Gap of an XYZ ferromagnet at its factorizing field on the stack of kagome layers

Spins ½ sit on the stack of kagome layers (each site has 4 in-plane bonds and 2 interlayer bonds). H sums a term h over the bonds: P + 3Q on in-plane bonds and 2P + 6Q on interlayer bonds, where P projects on 2|↑↑⟩ − 3|↓↓⟩ and Q on the singlet. Bound the least nonzero level Δ in the limit of large tori.

All bounds are rounded outwards (lower ones down, upper ones up). The percentage width comes from the printed bounds.

In Pauli matrices, h = 1 − (51/52)XX′ − (27/52)YY′ − (1/2)ZZ′ − (5/52)(Z + Z′) on in-plane bonds and h = 2 − (51/26)XX′ − (27/26)YY′ − ZZ′ − (5/26)(Z + Z′) on interlayer bonds. The two uniform products of |↑⟩ ± (√6/3)|↓⟩ have zero energy, and overlap by 1/5 per site.

Upper bounds. Call one ground state's spin 0 and the orthogonal spin 1. Then h on in-plane bonds gives 01 the energy 51/26 and 11 the energy 1/13, with amplitude −27/26 for 01 ↔ 10 and −√6/13 for 01 ↔ 11; h on interlayer bonds gives 01 the energy 51/13 and 11 the energy 2/13, with amplitude −27/13 for 01 ↔ 10 and −2√6/13 for 01 ↔ 11. Waves of a few flips become orthogonal to both ground states on large tori. One flip spread evenly over all sites costs 4 × 12/13 + 2 × 24/13 = 96/13. The normalized uniform waves of one flip, two on in-plane bonds and two on interlayer bonds have the matrix [[96/13,−4√3/13,−4√6/13], [−4√3/13,331/13,0], [−4√6/13,0,308/13]], whose lowest level gives Δ ≤ 7.34. Bloch waves of all configurations within 1, 2 moves of one flip (12, 80 per cell, 0.06 s) give 7.34, 7.33, and 99.5% of the best one's weight is on single flips. Allowing up to 4 moves gains nothing in the first 3 digits.

Lower bounds come from H² ≥ γH. In H², products of disjoint bonds are ≥ 0, and adjacent ones obey {h,h′} ≥ −c(h + h′), with c set by the worse parity sector of three spins:
in-plane then in-plane, on ↓↑↑, ↑↓↑, ↑↑↓, ↓↓↓: h + h′ = [[47,−39,0,−12], [−39,78,−39,0], [0,−39,47,−12], [−12,0,−12,36]]/26, {h,h′} = [[624,−1833,1665,−684], [−1833,3042,−1833,936], [1665,−1833,624,−684], [−684,936,−684,648]]/676, c = 0.8519 ≤ 0.852
in-plane then interlayer, on ↓↑↑, ↑↓↑, ↑↑↓, ↓↓↓: h + h′ = [[55,−39,0,−24], [−39,117,−78,0], [0,−78,86,−12], [−24,0,−12,54]]/26, {h,h′} = [[624,−1833,1665,−684], [−1833,3042,−1833,936], [1665,−1833,624,−684], [−684,936,−684,648]]/338, c = 1.2174 ≤ 1.218
interlayer then interlayer, on ↓↑↑, ↑↓↑, ↑↑↓, ↓↓↓: h + h′ = [[47,−39,0,−12], [−39,78,−39,0], [0,−39,47,−12], [−12,0,−12,36]]/13, {h,h′} = [[624,−1833,1665,−684], [−1833,3042,−1833,936], [1665,−1833,624,−684], [−684,936,−684,648]]/169, c = 1.704 ≤ 1.704
Also h ≤ h² ≤ 3h on in-plane bonds and 2h ≤ h² ≤ 6h on interlayer bonds. So the weakest bonds, the interlayer ones, are left with γ = 2 − 8 × 1.218 − 2 × 1.704 ≈ −11, which proves nothing.

Knabe's argument squares the star of bonds at each site, which counts each adjacent pair once and each h² twice. The star of 6 has gap ≥ 1.529. Then the weakest bonds, the interlayer ones, are left with γ = 1.529 + 1.529 − 6 ≈ −2.9, which proves nothing.
The triangles of bonds have gap 21/13. Square each instead, correct the count of h², and pay c for the adjacent pairs left over. Then the weakest bonds, the interlayer ones, are left with γ = 2 − 8 × 1.218 − 2 × 1.704 ≈ −11, which proves nothing.

A semidefinite program instead splits H² − γH, sharing out its nearby products and each P and Q among clusters so that every cluster's operator is ≥ 0:
clusters added | shapes so far | unknown weights | Δ ≥ | seconds
three connected sites | 4 | 10 | fails (≈ −5.4) | 0.02
a site with its neighbours and all their mutual bonds | 5 | 24 | 2.52 | 0.2
loops of 3, 4 and 6 sites | 7 | 36 | 4.46 | 0.2
all connected sets of 4 | 19 | 122 | 4.61 | 0.5
all connected sets of 5 | 64 | 701 | 6.64 | 2
two loops with a common bond, up to 7 sites | 68 | 765 | 7.08 | 3
Without the products of disjoint bonds, the last row would give 2.47.

So 7.08 ≤ Δ ≤ 7.33, a width of 3.4% of the upper bound.